Raising a lower bound with cutting planes, one fixed square at a time: 6 electrons in 6 orbitals of the singlet [N]S with its N–S–H angle at 155°

The singlet HNS (SMILES [N]S), with its N–S–H angle set to 155°. Bond lengths in Å: N–S 1.45; S–H 1.49. We keep 6 electrons in 6 delocalized RHF/cc-pVDZ orbitals, named by their main parts, and freeze the other 18. Filled in the mean field: 1 = σ(N–S), 2 = σ(S–H), 3 = π(N–S). Empty: 4 = π*(N–S), 5 = σ*(N–S–H) − σ*(N–S), 6 = σ*(N–S–H) + σ*(N–S).

Let a_p and b_p remove an up and a down electron from orbital p, and E_pq = a_p†a_q + b_p†b_q. Then H = Σ h_pq E_pq + ½ Σ (pq|rs) (E_pq E_rs − δ_qr E_ps) is defined by these rounded integrals, with h_pq = h_qp and (pq|rs) = (qp|rs) = (rs|pq). Any others are set to zero. That can drop small repulsion integrals, apart from their mean field, which we add to h. With that and the rounding, this H is only a model of the active space. Energies are in millihartree.
h11 = −3321, h22 = −2487, h33 = −2511, h44 = −2211, h55 = −2132, h66 = −1921, h12 = 7, h15 = −13, h16 = 10, h25 = −247, h26 = −70, h34 = 22, h56 = 152
(11|11) = 733, (11|22) = 330, (11|33) = 489, (11|44) = 507, (11|55) = 435, (11|66) = 541, (22|22) = 557, (22|33) = 325, (22|44) = 287, (22|55) = 438, (22|66) = 377, (33|33) = 446, (33|44) = 440, (33|55) = 363, (33|66) = 432, (44|44) = 544, (44|55) = 375, (44|66) = 455, (55|55) = 440, (55|66) = 414, (66|66) = 506
(12|12) = 17, (13|13) = 55, (14|14) = 22, (15|15) = 69, (16|16) = 85, (23|23) = 12, (25|25) = 102, (26|26) = 39, (34|34) = 125, (35|35) = 16, (36|36) = 22, (45|45) = 17, (46|46) = 26, (56|56) = 69
(11|12) = −26, (11|15) = −59, (11|16) = 39, (11|25) = 94, (11|34) = 63, (11|56) = −111, (22|12) = 20, (22|15) = 53, (22|16) = −30, (22|25) = −34, (22|34) = −68, (22|56) = 70, (33|15) = −12, (33|25) = 65, (33|26) = 26, (33|56) = −45, (44|12) = −23, (44|15) = −67, (44|16) = 66, (44|25) = 60, (44|34) = 106, (44|56) = −75, (55|16) = 11, (55|26) = −14, (66|12) = −24, (66|15) = −37, (66|16) = 29, (66|25) = 40, (66|26) = 16, (66|34) = 28, (66|56) = −42
(12|15) = 27, (12|16) = −18, (12|25) = 11, (12|34) = −22, (13|14) = 11, (13|24) = −11, (13|36) = −11, (13|45) = −21, (13|46) = 27, (14|35) = −12, (14|36) = 14, (14|46) = 15, (15|16) = −64, (15|26) = 10, (15|34) = −68, (15|56) = 37, (16|26) = −20, (16|34) = 73, (16|56) = −32, (23|35) = 10, (25|26) = 42, (25|56) = −51, (26|34) = −23, (34|56) = −45

E₀ is the lowest energy of this finite-basis H for 6 electrons with total spin 0. ⟨H⟩ is linear in the moments γ_pq = ⟨E_pq⟩ and Γ(pq|rs) = ⟨E_pq E_rs⟩ − δ_qr γ_ps, the spin-free one- and two-electron reduced density matrices (RDMs). As H is real, we can take the state to be real, with γ_pq = γ_qp and Γ(pq|rs) = Γ(rs|pq) = Γ(qp|sr). Minimizing ⟨H⟩ over all values of the moments that meet a chosen set of necessary conditions is a semidefinite program, and gives a lower bound (the variational 2-RDM method, or bootstrap).

Our operators are the excitations E_pq, the triplet excitations M_pq = √6 b_p†a_q, the singlet pairs S_pq = b_q a_p + b_p a_q, the triplet pairs T_pq = √6 a_q a_p, the hole pairs S† and T†, and c_p = √2 a_p and c†. The square roots only clear fractions. Averaging a state over all directions of its spin leaves γ and Γ unchanged, so we always do so, for trial states too. Then γ and Γ determine the averages of our operators' products, through ⟨a_p†a_q⟩ = γ_pq/2, ⟨a_p†b_r†b_s a_q⟩ = [2Γ(pq|rs) + Γ(ps|rq)]/6 and ⟨a_p†a_r†a_s a_q⟩ = [Γ(pq|rs) − Γ(ps|rq)]/6, and the same with a and b exchanged.

The N-representability conditions that we impose are:
- Sum rules, two for the number of electrons and one for the total spin: Σ γ_pp = 6, Σ_r Γ(pq|rr) = 5γ_pq and Σ_r Γ(pr|rq) = −γ_pq.
- The square O†O has ⟨O†O⟩ ≥ 0 for every real combination O of the operators in a chosen basis, so that their moment matrix ⟨A†B⟩ is positive semidefinite. It has a block for each type of operator, and the constant 1 counts as type E. Complete blocks give the P (S, T), Q (S†, T†) and G (E, M) conditions.

For a cubic operator O, the three-body terms cancel in the anticommutator {O†, O} = O†O + OO†, which we take as its square. So ⟨{O†, O}⟩ ≥ 0 is one more condition on the same moments (Erdahl). Cubic operators in the basis get blocks of their own, with entries ⟨{A†, B}⟩. The blocks Ec and Ma hold the products E_pq c_r (spin 1/2) and M_pq a_r (spin 3/2), and if complete they give the T2 condition. Sc and Ta hold S_pq c_r (spin 1/2) and T_pq a_r (spin 3/2), and give T1. Not all are independent, as S_pq c_r + S_qr c_p + S_rp c_q = 0.

This H is small enough to diagonalize, so we do that first. To make a trial state, we take the main kets of the exact lowest state, and optimize and round their amplitudes. This trial state, which we don't normalize, gives an upper bound. In its kets, pq creates the singlet pair a_p†b_q† + a_q†b_p†, and pp creates a_p†b_p†.
ψ = 1000|11 22 33⟩ − 166|11 22 44⟩ − 99|11 33 55⟩ + 51|11 22 34⟩ − 34|22 33 55⟩ − 33|11 33 56⟩ − 32|22 33 66⟩ + 31|15 22 34⟩ + 29|22 33 56⟩ − 24|16 22 34⟩ − 18|11 33 66⟩ − 17|13 22 45⟩ − 16|11 22 55⟩ + 15|13 22 46⟩ + 14|11 44 55⟩ + 13|11 26 34⟩ − 11|11 22 66⟩ − 11|15 22 44⟩ + 10|15 22 33⟩ − 10|22 33 44⟩ + 10|22 44 55⟩ − 8|12 33 66⟩ + 8|16 22 44⟩ − 8|22 44 56⟩ + 8|22 44 66⟩ + 6|11 44 56⟩ + 6|33 55 66⟩ − 5|11 26 44⟩ − 4|16 22 33⟩ + 3|11 22 56⟩ + 3|11 33 44⟩ + 3|11 44 66⟩ + 3|16 33 55⟩ + 3|16 34 55⟩ + 2|11 34 55⟩ − 2|11 34 56⟩ + 2|11 55 66⟩ − 2|12 34 55⟩ + 2|12 44 66⟩ − 2|13 46 55⟩ − 2|15 26 33⟩ − 2|16 44 55⟩ − 2|26 33 55⟩ − |11 25 34⟩ − |11 34 66⟩ + |12 44 55⟩ + |13 24 56⟩ + |13 45 66⟩ + |15 26 34⟩ + |15 26 44⟩ − |15 34 66⟩ − |22 34 55⟩ − |25 34 66⟩ − |44 55 66⟩
Its energy is U ≈ −10558.872, and its correlation energy, counted from its first ket, is 65. The orbitals hold 1.98, 1.98, 1.93, 0.07, 0.03 and 0.01 electrons. By the gap we mean U minus the lower bound, and by a gain or loss a rise or fall of the lower bound. We also use E₀ to judge our progress and decide when to stop.

We start with every linear and quadratic operator in the basis. The bound is then −10562.16.

Instead of enlarging the basis, we now add cutting planes: single conditions ⟨{O†, O}⟩ ≥ 0, in which O has up to 5 terms with fixed coefficients. The most violated cut on a few operators is the lowest eigenvector of their moment matrix at the minimizer. We also try 1 − θ times that matrix plus θ times the trial state's, which favours an O that nearly annihilates ψ. The eigenvectors are scaled and rounded to integers.

If the square averages to −v at the minimizer and to s in ψ, then moving the minimizer a fraction v/(v + s) of the way to ψ satisfies the cut. So its gain has the ceiling gap × v/(v + s). At each step we search the cubic operators for small sets that give a violated cut, and shortlist up to ten by cheap estimates that use ψ. We make their cuts for θ = 0, 0.5, 0.8 and 0.95, and discard any that the minimizer satisfies. We try the rest by solving again, and keep the best. Those that we show or work through are picked afterwards: the winner, and a random sample that favours cuts from the same set. Choices are made before rounding, and ties or very near ties are broken arbitrarily. Gains, losses and computed bounds follow from the rounded gaps, so a very small gain or loss shows as zero. Moments, matrix entries, weights and other diagnostics are each rounded from unrounded values, so they can disagree in the last digits, or show as zero when small. Numbers are computed in floating point unless they are called proved. Proved bounds are rounded outwards, and the windows between them come from the printed numbers, as do percentages. By the minimizer we mean the optimal moments, taken near their analytic centre if they aren't unique.

The dual solution is a certificate: it writes ⟨H⟩ as the bound plus nonnegative terms, such as weighted squares. A term's slack is its value in ψ, so the slacks add up to the gap and show where the bound, or ψ, falls short. In a tight certificate, an operator's square can therefore have a large weight only if the operator nearly annihilates ψ. A certificate's split into squares isn't unique, so squares that we quote in different places can come from different splits.

Step 1. The gap is 3.29. We try 22 cuts, and show 7.
Slack in each block or other part of the certificate, leaving out any that rounds to zero: E 1.87, M 0.41, S 0.37, S† 0.34, T 0.08, T† 0.22.
Terms with most slack, taking at most one from each block: the square of E34 + 0.79 E16 − 0.7 E15 + 0.92 + … with weight 153 has 0.8.
The minimizer has γ44 = 0.077 (0.071 in ψ) and Γ(11|33) = 3.815 (3.831 in ψ). For A = T13a4 and B = T23a4,
⟨{A†, A}⟩ = 6 − 3γ11 − 3γ33 − 3γ44 + Γ(11|33) + Γ(11|44) − Γ(13|31) − Γ(14|41) + Γ(33|44) − Γ(34|43) = −0.004248
⟨{A†, B}⟩ = −3γ12 + Γ(12|33) + Γ(12|44) − Γ(13|32) − Γ(14|42) = −0.0027, ⟨{B†, B}⟩ = 6 − 3γ22 − 3γ33 − 3γ44 + Γ(22|33) + Γ(22|44) − Γ(23|32) − Γ(24|42) + Γ(33|44) − Γ(34|43) = −0.002
In ψ, these entries are 0.00005; 0, 0.0035.
θ | O | ⟨{O†, O}⟩ | in ψ | ceiling | gain
0 | A + B | −0.012 | 0.0036 | 2.53 | 0.14
0.5 | 2A + B | −0.030 | 0.0037 | 2.93 | 0.17
0.8 | 4A + B | −0.092 | 0.0043 | 3.1 | 0.14
0.95 | A | −0.0042 | 0.00005 | 3.3 | 0.08
0.8 | 4 M11a5 − 3 M11a6 + M31a3 + M31a4 | −0.13 | 0.041 | 2.50 | 0.10
0.8 | 12 S14c3 − 2 S44c1 + 2 S45c3 + S34c1 | −1.1 | 0.14 | 2.92 | 0.15
0.5 | 8 S14c3 + 3 S45c3 − 2 S44c1 | −0.75 | 0.15 | 2.74 | 0.15
We keep the square of 2 T13a4 + T23a4. Since T23a4 takes an electron from the nearly empty π*(N–S), and its adjoint puts an electron into the nearly full σ(S–H), both nearly annihilate ψ, and its square averages to only 0.0035 there.

Step 2. The gap is 3.12. We try 24 cuts, and show 6.
The minimizer has γ44 = 0.077 (0.071 in ψ) and Γ(14|41) = −0.075 (−0.069 in ψ; coefficient 22 in ⟨H⟩, counting every term with this moment). For A = S14c3, B = S45c3 and C = S44c1,
⟨{A†, A}⟩ = 4 − 2γ11 − 2γ33 − 2γ44 + Γ(11|33) + 2Γ(11|44) + 2Γ(14|41) + Γ(33|44) = 0.0046
⟨{A†, B}⟩ = −2γ15 + 2Γ(14|45) + Γ(15|33) + 2Γ(15|44) = −0.0001, ⟨{B†, B}⟩ = 4 − 2γ33 − 2γ44 − 2γ55 + Γ(33|44) + Γ(33|55) + 2Γ(44|55) + 2Γ(45|54) = 0.0304
⟨{A†, C}⟩ = 2γ34 + 2Γ(13|41) − 2Γ(34|44) = 0.0407, ⟨{B†, C}⟩ = 2Γ(13|45) = 0.0597, ⟨{C†, C}⟩ = 8 − 4γ11 − 8γ44 + 4Γ(11|44) + 4Γ(44|44) = 0.263
In ψ, these entries are 0.00666; 0.0051, 0.0265; 0.03398, 0.0534, 0.2422.
θ | O | ⟨{O†, O}⟩ | in ψ | ceiling | gain
0 | 4A + 2B − C | −0.11 | 0.051 | 2.13 | 0.05
0.5 | 8A + 3B − 2C | −0.40 | 0.15 | 2.27 | 0.06
0.8 | 5A − C + B | −0.12 | 0.040 | 2.34 | 0.06
0.95 | 7 M13a4 + M31a3 + M31a4 | −0.081 | 0.071 | 1.66 | 0.01
0.95 | 8 M22a3 − 5 M22a4 − M62a4 | −0.21 | 0.10 | 2.11 | 0.00
0.5 | 5 M13a4 + 5 M31a3 + 2 M31a4 + M43a5 − M43a6 | −0.45 | 0.14 | 2.38 | 0.09
We keep the square of 5 M13a4 + 5 M31a3 + 2 M31a4 + M43a5 − M43a6. Since M13a4 puts an electron into the nearly full σ(N–S), and its adjoint puts an electron into the nearly full π(N–S), both nearly annihilate ψ, and its square averages to only 0.0028 there.

Step 3. The gap is 3.03. We try 18 cuts, and show 8.
The minimizer has Γ(25|52) = −0.0125 (−0.0117 in ψ; coefficient 102 in ⟨H⟩). For A = E25c2, B = E22c5, C = E21c6 and D = E21c5,
⟨{A†, A}⟩ = 2γ22 − Γ(22|22) + Γ(22|55) + 2Γ(25|52) = 1.97228
⟨{A†, B}⟩ = −γ22 − Γ(22|22) = −3.94441, ⟨{B†, B}⟩ = 2γ22 + 2Γ(22|22) = 7.8888
⟨{A†, C}⟩ = Γ(15|62) = 0.00656, ⟨{B†, C}⟩ = Γ(12|65) = −0.0028, ⟨{C†, C}⟩ = 2γ22 + Γ(11|66) + 2Γ(12|21) − Γ(22|66) = 0.032
⟨{A†, D}⟩ = −Γ(12|22) + Γ(15|52) = −0.00105, ⟨{B†, D}⟩ = 2Γ(12|22) + Γ(12|55) = 0.0016, ⟨{C†, D}⟩ = Γ(11|56) − Γ(22|56) = 0.028, ⟨{D†, D}⟩ = 2γ22 + Γ(11|55) + 2Γ(12|21) − Γ(22|55) = 0.063
In ψ, these entries are 1.975996; −3.94933, 7.89866; 0.00493, −0.0031, 0.0342; −0.00237, 0.0051, 0.0283, 0.067.
θ | O | ⟨{O†, O}⟩ | in ψ | ceiling | gain
0 | 8A + 4B − 2C + D | −0.086 | 0.071 | 1.66 | 0.05
0.8 | 10A + 5B − 2C + D | −0.13 | 0.092 | 1.77 | 0.04
0.95 | 12A + 6B − 2C + D | −0.16 | 0.12 | 1.73 | 0.03
0.5 | 5 M22a3 − 5 M22a4 − M12a3 − M42a5 − M62a4 | −0.31 | 0.12 | 2.18 | 0.03
0 | 4 M22a3 − 4 M22a4 − M12a3 − M62a4 | −0.16 | 0.10 | 1.86 | 0.02
0.8 | 11 S14c3 − 2 S44c1 − S34c5 | −0.37 | 0.20 | 1.97 | 0.03
0.95 | 5 S25c6 − 2 S55c2 − S16c5 | −0.073 | 0.035 | 2.05 | 0.03
0.5 | 2 T25a6 + T23a4 | −0.012 | 0.0037 | 2.32 | 0.01
We keep the square of 8 E25c2 + 4 E22c5 − 2 E21c6 + E21c5. To see why E25c2 and E22c5 go together, note that (E25c2)†|11 22 33⟩ = −0.5 (E22c5)†|11 22 33⟩. So this ket of ψ is annihilated by the adjoint of E25c2 + 0.5 E22c5. Its square averages to 0.001 in ψ, against 2.0 for E25c2 alone.

Step 4. The gap is 2.981. We try 17 cuts, and show 5.
The minimizer has γ44 = 0.077 (0.071 in ψ) and Γ(14|41) = −0.075 (−0.069 in ψ; coefficient 22 in ⟨H⟩). For A = S14c3, B = S34c5 and C = S44c1,
⟨{A†, A}⟩ = 4 − 2γ11 − 2γ33 − 2γ44 + Γ(11|33) + 2Γ(11|44) + 2Γ(14|41) + Γ(33|44) = 0.0042
⟨{A†, B}⟩ = γ15 + Γ(13|35) − Γ(14|45) − Γ(15|44) = 0, ⟨{B†, B}⟩ = 4 − 2γ33 − 2γ44 − 2γ55 + 2Γ(33|44) + Γ(33|55) + 2Γ(34|43) + Γ(44|55) = 0.063
⟨{A†, C}⟩ = 2γ34 + 2Γ(13|41) − 2Γ(34|44) = 0.0387, ⟨{B†, C}⟩ = 2Γ(15|43) = −0.072, ⟨{C†, C}⟩ = 8 − 4γ11 − 8γ44 + 4Γ(11|44) + 4Γ(44|44) = 0.262
In ψ, these entries are 0.00666; −0.005, 0.062; 0.034, −0.063, 0.242.
θ | O | ⟨{O†, O}⟩ | in ψ | ceiling | gain
0 | 5A − B − C | −0.10 | 0.055 | 1.92 | 0.051
0.8 | 11A − 2C − B | −0.37 | 0.20 | 1.94 | 0.029
0.95 | 18 S14c3 + 3 S34c1 − 2 S44c1 + S45c3 | −0.50 | 0.20 | 2.13 | 0.013
0.8 | 8 S14c3 + S34c1 − S44c1 + S45c3 | −0.15 | 0.045 | 2.29 | 0.029
0 | 38 T13a6 − 13 T13a5 − 4 T35a6 − 3 T12a4 + T45a6 | −4.7 | 3.1 | 1.80 | 0.027
We keep the square of 5 S14c3 − S34c5 − S44c1.

Step 5. The gap is 2.930. We try 21 cuts, and show 9.
The minimizer has γ44 = 0.077 (0.071 in ψ). For A = S44c3, B = S15c4 and C = S66c3,
⟨{A†, A}⟩ = 8 − 4γ33 − 8γ44 + 4Γ(33|44) + 4Γ(44|44) = 0.0008
⟨{A†, B}⟩ = −2Γ(13|54) − 2Γ(14|53) = −0.0092, ⟨{B†, B}⟩ = 4 − 2γ11 − 2γ44 − 2γ55 + Γ(11|44) + 2Γ(11|55) + 2Γ(15|51) + Γ(44|55) = 0.0445
⟨{A†, C}⟩ = 4Γ(46|46) = 0.031, ⟨{B†, C}⟩ = 0, ⟨{C†, C}⟩ = 8 − 4γ33 − 8γ66 + 4Γ(33|66) + 4Γ(66|66) = 0.30
In ψ, these entries are 0.00382; −0.00846, 0.038; 0.016, 0, 0.27.
θ | O | ⟨{O†, O}⟩ | in ψ | ceiling | gain
0 | 9A + 2B − C | −0.35 | 0.14 | 2.09 | 0.010
0.5 | 10A + 2B − C | −0.43 | 0.15 | 2.17 | 0.010
0.8 | 12A + 3B − C | −0.59 | 0.17 | 2.27 | 0.009
0.95 | 13A + 3B − C | −0.69 | 0.18 | 2.32 | 0.009
0.5 | 4 M11a5 − 3 M11a6 + M31a3 + M31a4 | −0.093 | 0.041 | 2.03 | 0.053
0.8 | 5 M11a5 − 4 M11a6 + M31a4 | −0.090 | 0.067 | 1.68 | 0.021
0 | 6 S56c1 − 3 S16c5 − 3 S66c1 − 2 S55c1 − S34c5 | −0.16 | 0.20 | 1.30 | 0.022
0 | 3 T24a5 − 2 T23a5 − T12a4 + T24a6 | −0.055 | 0.042 | 1.66 | 0.031
0 | 3 T13a6 + 2 T14a6 − T13a5 − T35a6 | −0.055 | 0.042 | 1.66 | 0.031
We keep the square of 4 M11a5 − 3 M11a6 + M31a3 + M31a4.

Step 6. The gap is 2.877. We try 25 cuts, and show 5.
The minimizer has γ55 = 0.0355 (0.0330 in ψ) and γ66 = 0.0143 (0.0125 in ψ). For A = S25c6, B = S66c1 and C = S66c2,
⟨{A†, A}⟩ = 4 − 2γ22 − 2γ55 − 2γ66 + 2Γ(22|55) + Γ(22|66) + 2Γ(25|52) + Γ(55|66) = 0.00358
⟨{A†, B}⟩ = −2Γ(12|65) − 2Γ(15|62) = −0.0081, ⟨{B†, B}⟩ = 8 − 4γ11 − 8γ66 + 4Γ(11|66) + 4Γ(66|66) = 0.052
⟨{A†, C}⟩ = 2γ56 − 2Γ(22|56) − 2Γ(25|62) − 2Γ(56|66) = 0.01604, ⟨{B†, C}⟩ = −4γ12 + 4Γ(12|66) = 0.014, ⟨{C†, C}⟩ = 8 − 4γ22 − 8γ66 + 4Γ(22|66) + 4Γ(66|66) = 0.0926
In ψ, these entries are 0.00463; −0.00362, 0.043; 0.01646, 0.0025, 0.085.
θ | O | ⟨{O†, O}⟩ | in ψ | ceiling | gain
0 | 5A + B − C | −0.035 | 0.038 | 1.38 | 0.025
0.5 | 11A + 2B − 2C | −0.16 | 0.17 | 1.39 | 0.023
0.8 | 9A − 2C + B | −0.067 | 0.090 | 1.23 | 0.009
0.95 | 23 M43a4 + 13 M11a3 − M13a5 + M21a4 | −0.45 | 0.27 | 1.80 | 0.001
0.8 | 8 M31a5 − 7 M31a6 + 2 M42a5 + 2 M54a5 + M31a2 | −0.33 | 0.34 | 1.42 | 0.014
We keep the square of 5 S25c6 + S66c1 − S66c2.

Step 7. The gap is 2.852. We try 17 cuts, and show 5.
The minimizer has Γ(44|55) = 0.017 (0.009 in ψ). For A = M53a4 and B = M34a5,
⟨{A†, A}⟩ = 3γ55 + Γ(33|44) − 2Γ(33|55) − Γ(34|43) − Γ(35|53) − 2Γ(44|55) − Γ(45|54) = −0.00192
⟨{A†, B}⟩ = 3Γ(35|35) = −0.0743, ⟨{B†, B}⟩ = 3γ33 − 2Γ(33|44) − 2Γ(33|55) − Γ(34|43) − Γ(35|53) + Γ(44|55) − Γ(45|54) = 5.66
In ψ, these entries are 0.00344; −0.091, 5.67.
θ | O | ⟨{O†, O}⟩ | in ψ | ceiling | gain
0 | 40A + B | −3.4 | 3.9 | 1.33 | 0.007
0.5 | 6 S14c5 − 5 S14c6 − 5 S44c3 − 3 S23c5 − S24c1 | −0.33 | 0.16 | 1.92 | 0.037
0 | 7 S44c3 − 5 S33c4 + 2 S15c4 + 2 S16c3 − S66c3 | −0.35 | 0.19 | 1.85 | 0.026
0 | T12a5 − T15a6 + T23a4 + T25a6 | −0.012 | 0.0045 | 2.07 | 0.026
0 | 2 T12a5 − 2 T15a6 + T25a6 | −0.022 | 0.026 | 1.31 | 0.016
We keep the square of 6 S14c5 − 5 S14c6 − 5 S44c3 − 3 S23c5 − S24c1.

Step 8. The gap is 2.815. We try 19 cuts, and show 5.
The minimizer has γ55 = 0.0354 (0.0330 in ψ) and γ66 = 0.0143 (0.0125 in ψ). For A = T12a5, B = T15a6 and C = T25a6,
⟨{A†, A}⟩ = 6 − 3γ11 − 3γ22 − 3γ55 + Γ(11|22) + Γ(11|55) − Γ(12|21) − Γ(15|51) + Γ(22|55) − Γ(25|52) = 0.0005
⟨{A†, B}⟩ = 3γ26 − Γ(11|26) + Γ(12|61) + Γ(25|56) − Γ(26|55) = 0.0021, ⟨{B†, B}⟩ = 6 − 3γ11 − 3γ55 − 3γ66 + Γ(11|55) + Γ(11|66) − Γ(15|51) − Γ(16|61) + Γ(55|66) − Γ(56|65) = 0.0027
⟨{A†, C}⟩ = −3γ16 − Γ(12|26) − Γ(15|56) + Γ(16|22) + Γ(16|55) = −0.0004, ⟨{B†, C}⟩ = −3γ12 + Γ(12|55) + Γ(12|66) − Γ(15|52) − Γ(16|62) = 0.0025, ⟨{C†, C}⟩ = 6 − 3γ22 − 3γ55 − 3γ66 + Γ(22|55) + Γ(22|66) − Γ(25|52) − Γ(26|62) + Γ(55|66) − Γ(56|65) = 0.0018
In ψ, these entries are 0.00314; 0.0001, 0.00351; 0, 0, 0.00005.
θ | O | ⟨{O†, O}⟩ | in ψ | ceiling | gain
0 | A − B + C | −0.0050 | 0.0065 | 1.22 | 0.009
0.5 | 2C + A − B | −0.0054 | 0.0067 | 1.26 | 0.007
0.5 | 40 M53a4 + M34a5 | −2.8 | 3.9 | 1.18 | 0.004
0.5 | 2 T15a6 − 2 T25a6 − 2 T34a6 − T12a5 | −0.037 | 0.0075 | 2.34 | 0.035
0 | T15a6 − T25a6 − T34a6 | −0.0068 | 0.0012 | 2.39 | 0.025
We keep the square of 2 T15a6 − 2 T25a6 − 2 T34a6 − T12a5.

Step 9. The gap is 2.780. We try 21 cuts, and show 3.
The minimizer has Γ(44|55) = 0.016 (0.009 in ψ). For A = M53a4 and B = M51a6,
⟨{A†, A}⟩ = 3γ55 + Γ(33|44) − 2Γ(33|55) − Γ(34|43) − Γ(35|53) − 2Γ(44|55) − Γ(45|54) = −0.0011
⟨{A†, B}⟩ = Γ(13|64) − Γ(14|63) = −0.0044, ⟨{B†, B}⟩ = 3γ55 − 2Γ(11|55) + Γ(11|66) − Γ(15|51) − Γ(16|61) − 2Γ(55|66) − Γ(56|65) = 0.022
In ψ, these entries are 0.0034; −0.0021, 0.015.
θ | O | ⟨{O†, O}⟩ | in ψ | ceiling | gain
0 | 4A + B | −0.031 | 0.053 | 1.03 | 0.004
0.8 | 40 M53a4 + M34a5 | −2.3 | 3.9 | 1.03 | 0.003
0 | 40 T13a6 − 14 T13a5 − 4 T12a4 − 4 T35a6 + T45a6 | −3.4 | 3.2 | 1.43 | 0.015
We keep the square of 40 T13a6 − 14 T13a5 − 4 T12a4 − 4 T35a6 + T45a6.

Step 10. The gap is 2.765. We try 15 cuts, and show 5.
The minimizer has Γ(44|55) = 0.016 (0.009 in ψ). For A = M53a4 and B = M31a3,
⟨{A†, A}⟩ = 3γ55 + Γ(33|44) − 2Γ(33|55) − Γ(34|43) − Γ(35|53) − 2Γ(44|55) − Γ(45|54) = −0.00195
⟨{A†, B}⟩ = Γ(13|54) + 2Γ(14|53) = 0.0061, ⟨{B†, B}⟩ = 3γ33 − Γ(11|33) − 2Γ(13|31) − 3Γ(33|33) = 0.036
In ψ, these entries are 0.00344; 0.005, 0.034.
θ | O | ⟨{O†, O}⟩ | in ψ | ceiling | gain
0 | 5A − B | −0.074 | 0.070 | 1.42 | 0.011
0.8 | 6 M31a5 − 6 M31a6 + 2 M11a4 − M32a5 | −0.22 | 0.10 | 1.90 | 0.019
0 | 5 M31a5 − 4 M31a6 + 2 M54a5 + 2 M64a6 − M32a5 | −0.15 | 0.083 | 1.78 | 0.024
0.8 | 40 M53a4 + M34a5 | −3.7 | 3.9 | 1.35 | 0.008
0.5 | 40 S33c4 + S66c4 | −5.2 | 7.0 | 1.18 | 0.014
We keep the square of 5 M31a5 − 4 M31a6 + 2 M54a5 + 2 M64a6 − M32a5.

Step 11. The gap is 2.741. We try 18 cuts, and show 6.
The minimizer has Γ(44|55) = 0.016 (0.009 in ψ). For A = M53a4, B = M31a3, C = M31a4 and D = M43a6,
⟨{A†, A}⟩ = 3γ55 + Γ(33|44) − 2Γ(33|55) − Γ(34|43) − Γ(35|53) − 2Γ(44|55) − Γ(45|54) = −0.0017
⟨{A†, B}⟩ = Γ(13|54) + 2Γ(14|53) = 0.0054, ⟨{B†, B}⟩ = 3γ33 − Γ(11|33) − 2Γ(13|31) − 3Γ(33|33) = 0.035
⟨{A†, C}⟩ = −3Γ(13|53) = −0.002, ⟨{B†, C}⟩ = Γ(11|34) − Γ(13|41) − 3Γ(33|34) = −0.061, ⟨{C†, C}⟩ = 3γ33 − 2Γ(11|33) + Γ(11|44) − Γ(13|31) − Γ(14|41) − 2Γ(33|44) − Γ(34|43) = 0.20
⟨{A†, D}⟩ = −3Γ(45|46) = −0.002, ⟨{B†, D}⟩ = Γ(13|46) + 2Γ(16|43) = 0.032, ⟨{C†, D}⟩ = 0, ⟨{D†, D}⟩ = 3γ44 − 2Γ(33|44) + Γ(33|66) − Γ(34|43) − Γ(36|63) − 2Γ(44|66) − Γ(46|64) = 0.195
In ψ, these entries are 0.00344; 0.00496, 0.0342; −0.0016, −0.054, 0.182; 0.005, 0.0317, 0, 0.18.
θ | O | ⟨{O†, O}⟩ | in ψ | ceiling | gain
0 | 11A − 4B − C + D | −0.47 | 0.35 | 1.57 | 0.015
0.5 | 16A − 6B − 2C + D | −1.0 | 0.65 | 1.66 | 0.014
0.95 | 19A − 7B − 2C + D | −1.4 | 0.86 | 1.70 | 0.015
0.8 | 7 M43a4 + 4 M11a3 − M54a5 | −0.075 | 0.034 | 1.89 | 0.003
0.5 | 40 M53a4 + M34a5 | −3.4 | 3.9 | 1.28 | 0.006
0.8 | 40 S33c4 + S66c4 | −4.3 | 7.0 | 1.04 | 0.007
We keep the square of 11 M53a4 − 4 M31a3 − M31a4 + M43a6.

With 11 cuts, the bound is −10561.598 and the gap is 2.726. We stop here, because our limited search finds no candidate that gains much, though a wider one might. These are the cuts' weights in the final certificate, and what each is now worth:
step | gain when added | weight now | loss if removed now
1 | 0.17 | 1.8 | 0.004
2 | 0.09 | 0.33 | 0.063
3 | 0.05 | 0.57 | 0.011
4 | 0.051 | 0.45 | 0.011
5 | 0.053 | 1.5 | 0.065
6 | 0.025 | 1.6 | 0.035
7 | 0.037 | 0.16 | 0.018
8 | 0.035 | 2.0 | 0.039
9 | 0.015 | 0.017 | 0.037
10 | 0.024 | 0.28 | 0.017
11 | 0.015 | 0.070 | 0.015
Putting the cuts' terms into the basis instead (39 more operators), so that the solver can choose the coefficients, leaves a gap of 2.643.

Completing every cubic block would leave a gap of 0.157.

The sum-of-squares certificate for the conditions that we chose, rounded to rational numbers and verified in exact arithmetic, proves E₀ ≥ −10561.599.

With the trial state, we have proved −10561.599 ≤ E₀ ≤ −10558.872, a window of 2.727, or 4.2% of ψ's correlation energy. Our earlier diagonalization gave E₀ ≈ −10558.936, so the lower bound is off by 2.663 and the upper by 0.064.